Bottom of the lowest band, from local energies, in a hexagonal lattice with plane group p6mm

A particle in the infinite continuum has H = −∇² + V, where

V = 0.8 C₁
C₁ = cos(3x − 2y) + cos(3x − y) + cos(2x − 3y) + cos(2x + y) + cos(x − 3y) + cos(x + 2y)

The coordinates are the phases bᵢ·r of the cell's reciprocal basis, so ∇² = ∂x² + ∂x∂y + ∂y², with energies in units of ħ²b₁²/2m. Reciprocal vectors G = (h, j) have integer entries, and |G|² = h² + hj + j². Bound the least energy E₀, which is measured from V's mean.

Bounds are rounded outwards (lower ones down, upper ones up). Percentages come from the printed numbers.

Term by term V ≥ −(0.8×6) = −4.8, and subdividing the cell proves V ≥ v = −2.41. To improve on E₀ ≥ −2.41, write H = (∇ + ∇S)†·(∇ + ∇S) + ε, with S real and periodic. Here ε = V + ∇²S − |∇S|² is the local energy of exp(−S). The first term is nonnegative and annihilates exp(−S), so min ε ≤ E₀ ≤ max ε (Barta).

Build S from C₁. Each symmetrized wave C below has −∇²C = tC, so its coefficient in ∇Cᵢ·∇Cⱼ is that in CᵢCⱼ times (tᵢ + tⱼ − t)/2.

wave | t | size at most
C₁ | 7 | 6
C₂ = cos x + cos y + cos(x − y) | 1 | 3
C₃ = cos(2x − y) + cos(x − 2y) + cos(x + y) | 3 | 3
C₄ = cos(4x − 2y) + cos(2x − 4y) + cos(2x + 2y) | 12 | 3
C₅ = cos 4x + cos 4y + cos(4x − 4y) | 16 | 3
C₆ = cos(5x − 4y) + cos(5x − y) + cos(4x − 5y) + cos(4x + y) + cos(x − 5y) + cos(x + 4y) | 21 | 6
C₇ = cos 5x + cos 5y + cos(5x − 5y) | 25 | 3
C₈ = cos(6x − 3y) + cos(3x − 6y) + cos(3x + 3y) | 27 | 3
C₉ = cos(6x − 4y) + cos(6x − 2y) + cos(4x − 6y) + cos(4x + 2y) + cos(2x − 6y) + cos(2x + 4y) | 28 | 6

C₁² = 3 + C₂ + C₃ + C₁ + C₄ + C₅ + C₆ + C₇ + C₈ + (1/2) C₉, so |∇C₁|² = 21 + (13/2) C₂ + (11/2) C₃ + (7/2) C₁ + C₄ − C₅ − (7/2) C₆ − (11/2) C₇ − (13/2) C₈ − (7/2) C₉

For S = s₁C₁, ε has mean −21 s₁², and its terms include C₁ times 0.8 − 7 s₁ − 3.5 s₁².

The coefficient 4/35 would make ∇²S cancel V. Tuned for a term-by-term estimate, S = 0.11 C₁ gives
ε = −0.2541 − 0.01235 C₁ − 0.07865 C₂ − 0.06655 C₃ − 0.0121 C₄ + 0.0121 C₅ + 0.04235 C₆ + 0.06655 C₇ + 0.07865 C₈ + 0.04235 C₉.
The waves add up to at most 1.5261 in size, so E₀ ≥ −1.781.

Tuned for the true minimum, S = 0.088 C₁ gives
ε = −0.162624 + 0.156896 C₁ − 0.050336 C₂ − 0.042592 C₃ − 0.007744 C₄ + 0.007744 C₅ + 0.027104 C₆ + 0.042592 C₇ + 0.050336 C₈ + 0.027104 C₉.
Subdivision proves −0.563 ≤ ε ≤ 1.11 everywhere.

Since min ε is concave in S, it can be maximized numerically, and then proved by subdivision. The listed waves join S in order of their terms' sizes in the last ε above. The shortfall is measured from the upper end of −0.251148 ≤ E₀ ≤ −0.251147, which Ritz's method and a Schur complement give in 506 fully symmetric functions (the ground state is positive, so it has that symmetry).

waves in S | rounded coefficient of C₁ | E₀ ≥ | relative shortfall | time
C₁ | 0.088 | −0.562 | 124% | 21 ms
+ C₆, C₉ | 0.098 | −0.449 | 79% | 70 ms
+ C₂, C₃, C₈ | 0.10 | −0.391 | 56% | 87 ms
+ C₄, C₅, C₇ | 0.11 | −0.299 | 19% | 0.2 s
+ 9 more from the previous row's ε | 0.11 | −0.265 | 5.5% | 1.0 s
+ 18 more from the previous row's ε | 0.11 | −0.25208 | 0.37% | 2.7 s

Second-order perturbation theory gives −0.8²×3/7 ≈ −0.2743, which is provably too low, by about 9.2% of |E₀|.

Scale V by λ, and compare the first row's bound and relative shortfall with those of the Schur complement on the 5 functions of least t, which lowers λV among the rest to a floor proved afresh for each λ. Barta's bounds use the unrounded coefficients.

λ | E₀ at most | floor of λV | rounded coefficient in S | Barta | Schur
0.25 | −0.01669842 | −0.601 | 0.026 | −0.0498 (198%) | −0.01669904 (0.0037%)
1 | −0.251147 | −2.41 | 0.088 | −0.562 (124%) | −0.25171 (0.22%)
4 | −3.18 | −9.61 | 0.25 | −4.44 (40%) | −4.81 (51%)
16 | −23.0 | −38.5 | 0.59 | −26.0 (13%) | −40.2 (75%)

Barta's bound is the higher only at λ = 4 and 16.